The C2–C3 spin correlation in 4-aminophenol from energy bounds alone

4-Aminophenol, C₆H₇NO, is the planar ring C(OH)–CH–CH–C(NH₂)–CH–CH, numbered 1 to 6 in that order, with O7 on C1 and N8 on C4. The ring atoms lie on a circle in the yz plane, with z pointing from its centre to C1 and numbers increasing from +z towards +y, and outside bonds are radial (120° angles within substituents, O–H turned towards the next ring atom). It has C1–C2 = 1.41, C2–C3 = 1.40, C3–C4 = 1.41, C4–C5 = 1.41, C5–C6 = 1.40, C6–C1 = 1.39, C1–O7 = 1.36, C4–N8 = 1.39, O–H = 0.97, C–H = 1.09 and N–H = 1.01 Å. Ĥ is the Coulomb Hamiltonian of 10 π electrons (48 more are frozen) in 8 orbitals: π₁² π₂² π₃² π₄² π₅² of Hartree–Fock (RHF) in cc-pVDZ, and the 3 virtual π combinations closest to the STO-3G space. Its rounded integrals define a finite-basis problem, not the continuum one. Energies are in mEh, with totals counted from E(RHF) = −360.609 Eh. The Fock levels are π₁ −573 (59% on O7), π₂ −513 (34% on N8), π₃ −416 (39% on N8), π₄ −335, π₅ −260, π₆ 239 (28% on C2), π₇ 272 (34% on C4) and π₈ 476 (19% on C4). Percentages are uncertified weights of orbitals on atoms and, below, of vectors in excitations i → a of the RHF determinant (only the largest are listed).

ψ is the lowest of 1176 ¹A′ states (in Cs), and A is the C2–C3 spin correlation, the scalar product of the π spins on the two atoms. Operators are projected on these states. Atomic orbitals are the valence STO-3G functions, projected on the active orbitals and Löwdin-orthogonalized. Enclose ⟨A⟩ in ψ from the concavity of the lowest energy of Ĥ + λA, using a sharp floor under the second level and these trial states, found anew at each λ in fixed orbitals: configuration interaction truncated by excitation rank. Bounds are rounded outwards. Widths are taken from the printed bounds; other table entries, intermediate steps and diagnostics use unrounded values.

As exceptions, the worked example's bounds on ⟨A⟩, its δ, each λ* and ratios quoted in the text come from the printed numbers. The Ritz bound U is rounded up, and Temple's L down.

The RHF value is −0.171. A's spectrum lies between A₋ = −0.75 and A₊ = 0.25. With ψ as a trial state, the lowest ¹A′ level of Ĥ + λ(A + 0.17) obeys E₀(λ) ≤ E₀(0) + λ(⟨A⟩ + 0.17). So ⟨A⟩ is enclosed by a Ritz bound U ≥ E₀(0) and Temple's L = E − σ²/(β − E) ≤ E₀(±λ), where E and σ are a trial state's mean energy and spread. β is the second level (at λ = 0, 54% π₅ → π₆) rounded down, and is proved by an untimed Cholesky factorization after lifting the lowest state. λ is in mEh.

CISDT (466 functions) has U = −62.9. At λ = 200, L = −91.03 − 87.701²/(155 + 91.03) ≈ −122.3, so ⟨A⟩ ≥ −0.17 + (−122.3 + 62.9)/200 ≈ −0.47. At λ = −200, L = −62.70 − 59.404²/(163 + 62.70) ≈ −78.4, so ⟨A⟩ ≤ −0.17 + (−62.9 + 78.4)/200 ≈ −0.09.
λ | E | σ | β | L | ⟨A⟩
−1000 | −228.1 | 110 | −41 | −292.3 | ≤ 0.06
−500 | −103.5 | 73.3 | 137 | −125.9 | ≤ −0.04
−200 | −62.7 | 59.4 | 163 | −78.4 | ≤ −0.09
−100 | −59.5 | 60.3 | 165 | −75.8 | ≤ −0.04
−50 | −60.4 | 62.5 | 166 | −77.7 | ≤ 0.13
0 | −63.0 | 65.8 | 166 | −81.9 | –
50 | −67.4 | 70.2 | 165 | −88.6 | ≥ −0.69
100 | −73.6 | 75.4 | 163 | −97.7 | ≥ −0.52
200 | −91.0 | 87.7 | 155 | −122.3 | ≥ −0.47
500 | −177.2 | 128 | 80 | −240.8 | ≥ −0.53
1000 | −387.3 | 181 | −139 | −518.7 | ≥ −0.63

Summed over excited states, the uncertified curvature −E₀″(0) is χ = 2×0.220²/232 (54% π₅ → π₆) + 2×0.0641²/366 (28% π₃ → π₆) + 2×0.139²/369 (18% π₅ → π₈) + 2×0.0929²/706 (41% π₃ π₅ → π₆ π₇) + … ≈ 0.000760. If the uncertainty δ = U − L(0) = 19.0 and χ stayed constant, ±λ would give a width of 2δ/λ + χλ, which is least, 0.34, at λ* = √(38.0/0.000760) ≈ 220. Of the actual 0.38, rounding aside, about 53% comes from the errors of L, 40% from curvature and the rest from the error of U. Upper bounds E cannot replace L: doing so at λ = ±10 would claim [−0.2438, −0.2367], and miss the true −0.2473.

For each trial space, trying round λ in a range set by λ*, the excitation gap and A's spread, and with the width in units of 0.0760, the distance from RHF's −0.1713 to the uncertified true −0.2473:
trial | dimension | ms each | δ | λ* | best λ tried | lower | upper | width
RHF | 1 | <0.1 | 310 | 900 | 200, −500 | A₋ | A₊ | 13
CISD | 136 | 1 | 23 | 250 | ±200 | −0.51 | −0.05 | 6.1
CISDT | 466 | 13 | 19 | 220 | ±200 | −0.47 | −0.09 | 5.0
CISDTQ | 901 | 71 | 0.33 | 29 | ±20 | −0.273 | −0.224 | 0.64
CISDTQ5 | 1126 | 140 | 0.29 | 28 | ±20 | −0.271 | −0.225 | 0.61

From CISDT to CISDTQ5, δ shrinks 66-fold and the width 8.3-fold. The RHF value, −0.1713, is first excluded by CISDTQ, and CISDTQ5 proves that correlation in this space lowers ⟨A⟩ by 0.053 to 0.100. ⟨A⟩ is negative, as CISD is the first to prove.